A sum of squares for a p-wave superconductor on a star with five arms

The c are fermion operators, and n = c†c. The number of particles is free. Enclose the lowest eigenvalue E₀ of
  (a) H = 2n₂ + 2n₃ + 2n₄ + 2n₅ + 2n₆ + (c₂c₁ + c₃c₁ + c₄c₁ + c₅c₁ + c₆c₁ − 2c†₁c₂ − 2c†₁c₃ − 2c†₁c₄ − 2c†₁c₅ − 2c†₁c₆ + h.c.)
  (b) H = −n₁ + (c₂c₁ + c₃c₁ + c₄c₁ + c₅c₁ + c₆c₁ − 2c†₁c₂ − 3c†₁c₃ − 3c†₁c₄ − 2c†₁c₅ − c†₁c₆ + h.c.)

Bounds are rounded outwards (lower ones down, upper ones up). Unless stated otherwise, percentages come from the rounded numbers as printed.

(a) The aim is to write the energy as a constant plus squares A†A, whose means cannot be negative. H is unchanged by complex conjugation and the site permutations (2 3 4 5 6) and (2 3). Average the ground state over the group that these generate, and write ≃ between operators that then have equal means. Then H ≃ 10n₂ + 10c₂c₁ − 20c†₁c₂. Take
  A₁ = 4c₁ − 11c₅ + 8c†₁ + 3c†₂ + 3c†₃ + 3c†₄ + 3c†₅ + 3c†₆
    A₁†A₁ = 109 − 48n₁ − 9n₂ − 9n₃ − 9n₄ + 112n₅ − 9n₆ + (12c₂c₁ + 12c₃c₁ + 12c₄c₁ + 100c₅c₁ + 12c₆c₁ + 33c₅c₂ + 33c₅c₃ + 33c₅c₄ − 33c₆c₅ − 24c†₁c₂ − 24c†₁c₃ − 24c†₁c₄ − 68c†₁c₅ − 24c†₁c₆ − 9c†₂c₃ − 9c†₂c₄ − 9c†₂c₅ − 9c†₂c₆ − 9c†₃c₄ − 9c†₃c₅ − 9c†₃c₆ − 9c†₄c₅ − 9c†₄c₆ − 9c†₅c₆ + h.c.) ≃ 109 − 48n₁ + 76n₂ + 296c₂c₁ − 328c†₁c₂ − 180c†₂c₃
  A₂ = c₁ − c₂ − 2c₆
    A₂†A₂ = n₁ + n₂ + 4n₆ − (c†₁c₂ + 2c†₁c₆ − 2c†₂c₆ + h.c.) ≃ n₁ + 5n₂ − 6c†₁c₂ + 4c†₂c₃
Let W = A₁†A₁ + 45A₂†A₂, and compare it with the energy term by term:
operator | coefficient in W | in 30H
c†₁c₂ | −328 + 45·(−6) = −598 | −600
c₂c₁ | 296 | 300
n₂ | 76 + 45·5 = 301 | 300
n₁ | −48 + 45 = −3 | 0
c†₂c₃ | −180 + 45·4 = 0 | 0
1 | 109 | 0
So 30H ≃ W − 109 + 3n₁ − n₂ + 4c₂c₁ − 2c†₁c₂. As ⟨W⟩ ≥ 0 and products of n's have means in [0, 1] and the other terms in [−½, ½], E₀ ≥ (−109 − 1 − 2 − 1)/30 = −113/30 ≥ −3.7667.

For an upper bound, take the state (unnormalized; a ket lists its sites' occupations, and its own creation operators stand in the order of those sites):
  3|100000⟩ + |010000⟩ + |001000⟩ + |000100⟩ + |000010⟩ + |000001⟩ on sites 1, 2, 3, 4, 5 and 6, with ⟨c†₁c₂⟩ = ⟨c†₁c₃⟩ = ⟨c†₁c₄⟩ = ⟨c†₁c₅⟩ = ⟨c†₁c₆⟩ = 3/14, ⟨c₂c₁⟩ = ⟨c₃c₁⟩ = ⟨c₄c₁⟩ = ⟨c₅c₁⟩ = ⟨c₆c₁⟩ = 0, ⟨n₂⟩ = ⟨n₃⟩ = ⟨n₄⟩ = ⟨n₅⟩ = ⟨n₆⟩ = 1/14
This gives −20·(3/14) = −30/7 from the hopping, 0 from the pairing and 10·(1/14) = 5/7 from the site terms. So ⟨H⟩ = −25/7 ≤ −3.5714.

Hence −3.7667 ≤ E₀ ≤ −3.5714, a gap of 4.6% of the energy that the trial state gains by hopping and pairing (4.286). Numerically (uncertified) E₀ ≈ −3.5826, so the lower bound has 94% of the slack. Of the unrounded lower bound's slack in the ground state, in shares rounded to add up, the squares in turn hold 1%, 3%, and the leftover terms 96%.

(b) H is unchanged by complex conjugation and the site permutations (2 5) and (3 4). Average the ground state over the group that these generate, and write ≃ between operators that then have equal means. Then H ≃ −n₁ + 4c₂c₁ + 4c₃c₁ + 2c₆c₁ − 8c†₁c₂ − 12c†₁c₃ − 2c†₁c₆. Take
  A₁ = 9c₁ − 4c₂ − 6c₃ − 6c₄ − 4c₅ − 2c₆ + 5c†₁ + 2c†₂ + 2c†₃ + 2c†₄ + 2c†₅ + 2c†₆
    A₁†A₁ = 45 + 56n₁ + 12n₂ + 32n₃ + 32n₄ + 12n₅ + (38c₂c₁ + 48c₃c₁ + 48c₄c₁ + 38c₅c₁ + 28c₆c₁ + 4c₃c₂ + 4c₄c₂ − 4c₆c₂ − 4c₅c₃ − 8c₆c₃ − 4c₅c₄ − 8c₆c₄ − 4c₆c₅ − 46c†₁c₂ − 64c†₁c₃ − 64c†₁c₄ − 46c†₁c₅ − 28c†₁c₆ + 20c†₂c₃ + 20c†₂c₄ + 12c†₂c₅ + 4c†₂c₆ + 32c†₃c₄ + 20c†₃c₅ + 8c†₃c₆ + 20c†₄c₅ + 8c†₄c₆ + 4c†₅c₆ + h.c.) ≃ 45 + 56n₁ + 24n₂ + 64n₃ + 152c₂c₁ + 192c₃c₁ + 56c₆c₁ + 32c₃c₂ − 16c₆c₂ − 32c₆c₃ − 184c†₁c₂ − 256c†₁c₃ − 56c†₁c₆ + 160c†₂c₃ + 24c†₂c₅ + 16c†₂c₆ + 64c†₃c₄ + 32c†₃c₆
  A₂ = c₁ + c₅ + c₆ − 7c†₁ − 3c†₂ − 4c†₃ − 4c†₄ − 2c†₅ − c†₆
    A₂†A₂ = 95 − 48n₁ − 9n₂ − 16n₃ − 16n₄ − 3n₅ − (3c₂c₁ + 4c₃c₁ + 4c₄c₁ − 5c₅c₁ − 6c₆c₁ − 3c₅c₂ − 3c₆c₂ − 4c₅c₃ − 4c₆c₃ − 4c₅c₄ − 4c₆c₄ − c₆c₅ + 21c†₁c₂ + 28c†₁c₃ + 28c†₁c₄ + 13c†₁c₅ + 6c†₁c₆ + 12c†₂c₃ + 12c†₂c₄ + 6c†₂c₅ + 3c†₂c₆ + 16c†₃c₄ + 8c†₃c₅ + 4c†₃c₆ + 8c†₄c₅ + 4c†₄c₆ + c†₅c₆ + h.c.) ≃ 95 − 48n₁ − 12n₂ − 32n₃ + 4c₂c₁ − 16c₃c₁ + 12c₆c₁ − 16c₃c₂ + 8c₆c₂ + 16c₆c₃ − 68c†₁c₂ − 112c†₁c₃ − 12c†₁c₆ − 80c†₂c₃ − 12c†₂c₅ − 8c†₂c₆ − 32c†₃c₄ − 16c†₃c₆
Let W = A₁†A₁ + 2A₂†A₂:
operator | in W | in 40H
c†₁c₂ | −184 + 2·(−68) = −320 | −320
c†₁c₃ | −256 + 2·(−112) = −480 | −480
c†₁c₆ | −56 + 2·(−12) = −80 | −80
c₂c₁ | 152 + 2·4 = 160 | 160
c₃c₁ | 192 + 2·(−16) = 160 | 160
c₆c₁ | 56 + 2·12 = 80 | 80
n₁ | 56 + 2·(−48) = −40 | −40
n₂ | 24 + 2·(−12) = 0 | 0
c†₂c₃ | 160 + 2·(−80) = 0 | 0
c†₂c₅ | 24 + 2·(−12) = 0 | 0
c†₂c₆ | 16 + 2·(−8) = 0 | 0
c₃c₂ | 32 + 2·(−16) = 0 | 0
c₆c₂ | −16 + 2·8 = 0 | 0
n₃ | 64 + 2·(−32) = 0 | 0
c†₃c₄ | 64 + 2·(−32) = 0 | 0
c†₃c₆ | 32 + 2·(−16) = 0 | 0
c₆c₃ | −32 + 2·16 = 0 | 0
1 | 45 + 2·95 = 235 | 0
So 40H ≃ W − 235. As ⟨W⟩ ≥ 0, E₀ ≥ −47/8 = −5.875.

For an upper bound, take the state:
  6|100000⟩ + 2|010000⟩ + 3|001000⟩ + 3|000100⟩ + 2|000010⟩ + |000001⟩ on sites 1, 2, 3, 4, 5 and 6, with ⟨c†₁c₂⟩ = ⟨c†₁c₅⟩ = 4/21, ⟨c†₁c₃⟩ = ⟨c†₁c₄⟩ = 2/7, ⟨c†₁c₆⟩ = 2/21, ⟨c₂c₁⟩ = ⟨c₃c₁⟩ = ⟨c₄c₁⟩ = ⟨c₅c₁⟩ = ⟨c₆c₁⟩ = 0, ⟨n₁⟩ = 4/7
This gives −8·(4/21) − 12·(2/7) − 2·(2/21) = −36/7 from the hopping, 0 from the pairing and −4/7 from the site terms. So ⟨H⟩ = −40/7 ≤ −5.7142.

Hence −5.875 ≤ E₀ ≤ −5.7142, a gap of 3.1% of the energy that the trial state gains by hopping and pairing (5.143). Numerically E₀ ≈ −5.7791, so the lower bound has 60% of the slack. The squares hold 6%, 94%.